Ground-state energy of soft matter in 3 dimensions with the soft-core repulsion 1/(1 + (r/0.95)⁸)

Identical classical particles lie in 3 dimensions at mean density 1, with the pair energy v(r) = 1/(1 + (r/0.95)⁸). They may coincide. Bound e₀, the infimum of the energy per particle e over all periodic configurations, with any cell and any number of particles in it.

Bounds are rounded outwards (lower ones down, upper ones up). Unless stated otherwise, gaps come from the printed bounds.

Poisson summation gives, for any smooth and rapidly falling radial h,
e = [ĥ(0) − h(0)]/2 + ½ Σ n (v − h)(r) + ½ Σ m ĥ(k),
where n is the mean number of partners at distance r, m ≥ 0 is the Bragg intensity at |k| > 0 (1 for each reciprocal vector of a lattice), and transforms use exp(−2πik·x). The first term is Cohn and Kumar's bound if h ≤ v and ĥ ≥ 0. Numerically v̂(0) = 4.580, and v̂ dips to −0.17 at k = 0.91, so h = v isn't allowed. The bcc crystal has its first Bragg shell at 1.122, and putting that at the dip would take (1.122/0.91)³ = 1.9 particles per site.

The best trial crystal from a wider scan, and four of its rivals, with each pair on a site costing v(0) = 1. Both v and e use the unrounded r, and e covers all shells, with the tail bounded.
crystal | per site | first three r (n) on other sites | v(r) | e, at most
fcc | 2 | 1.414 (24), 2 (12), 2.449 (48) | 0.0398, 0.00258, 0.000512 | 1.0110
ideal hcp | 2 | 1.414 (24), 2 (12), 2.309 (4) | 0.0398, 0.00258, 0.000819 | 1.0110
bcc | 2 | 1.375 (16), 1.587 (12), 2.245 (24) | 0.0494, 0.0162, 0.00103 | 1.0164
fcc | 3 | 1.619 (36), 2.289 (18), 2.804 (72) | 0.0139, 0.000878, 0.000174 | 1.267
ideal hcp | 3 | 1.619 (36), 2.289 (18), 2.644 (6) | 0.0139, 0.000878, 0.000278 | 1.267

A certificate of degree 3. With x = 0.6πr² and y = πk²/0.6, the transform takes x, x², x³ times e⁻ˣ to 1.5 − y, 3.75 − 5y + y², 13.125 − 26.25y + 10.5y² − y³ times 0.6^(−3/2) e⁻ʸ. So
h = (0.999 + 0.239x + 0.0619x² − 0.0198x³) e⁻ˣ has
ĥ = 0.6^(−3/2) (1.32975 − 0.02875y − 0.146y² + 0.0198y³) e⁻ʸ.
Interval arithmetic proves h ≤ v and ĥ ≥ 0. It's nearly tight at r = 0 (v = 1.000, h = 0.9990), r = 1.39 (v = 0.04544, h = 0.04543) and k = 0.98 (ĥ = 0.00016). With ĥ(0) = 2.8612 it gives e₀ ≥ 0.931.

Higher degrees, verified in the same way, with the best of five widths. Gaps are relative to the upper bound. The shells (uncertified) are the first with a weight over 0.001 in the relaxed optimum, the cheapest n, m ≥ 0 that obey Poisson's formula to that degree. No configuration need have them.
degree | x/πr² | r (n) | k (m) | lower bound | gap | seconds (for that width)
3 | 0.6 | 0 (0.69), 1.387 (25.6) | 0.983 (15.7) | 0.9327 | 7.7% | 0.04
7 | 0.4 | 0 (0.79), 1.392 (24.5), 2.346 (62.3) | 0.943 (13.7) | 0.9743 | 3.6% | 0.07
15 | 0.3 | 0 (0.8), 1.389 (24.1), 2.287 (48.1) | 0.94 (13.4), 1.561 (31.1) | 0.9784 | 3.2% | 0.1
27 | 0.3 | 0 (0.8), 1.389 (24.1), 2.276 (45) | 0.939 (13.4), 1.539 (25.1) | 0.9789 | 3.2% | 0.2
41 | 0.3 | 0 (0.8), 1.389 (24.1), 2.274 (44.7) | 0.939 (13.4), 1.539 (24.9) | 0.9790 | 3.2% | 0.4
So 0.9790 ≤ e₀ ≤ 1.0110.

The gap, from unrounded values, shell by shell in the best trial state:
shell | n or m | share of gap
r = 0 | 1 | under 0.1%
r = 1.414 | 24 | 5.0%
r = 2 | 12 | 12.9%
k = 0.866 | 8 | 58.4%
k = 1 | 6 | 13.0%
k = 1.414 | 12 | 7.1%
Farther shells supply 3.6%.

The last h also proves e₀ ≥ 1.479ρ − 0.5 at every density ρ. If no two particles are closer than r₀, h ≤ v is only needed beyond it, and degree 41 gives e ≥ 0.9851 for r₀ = 0.1, e ≥ 1.0039 for r₀ = 0.2 and e ≥ 1.0370 for r₀ = 0.3. So no configuration that keeps all particles 0.3 apart can reach e₀.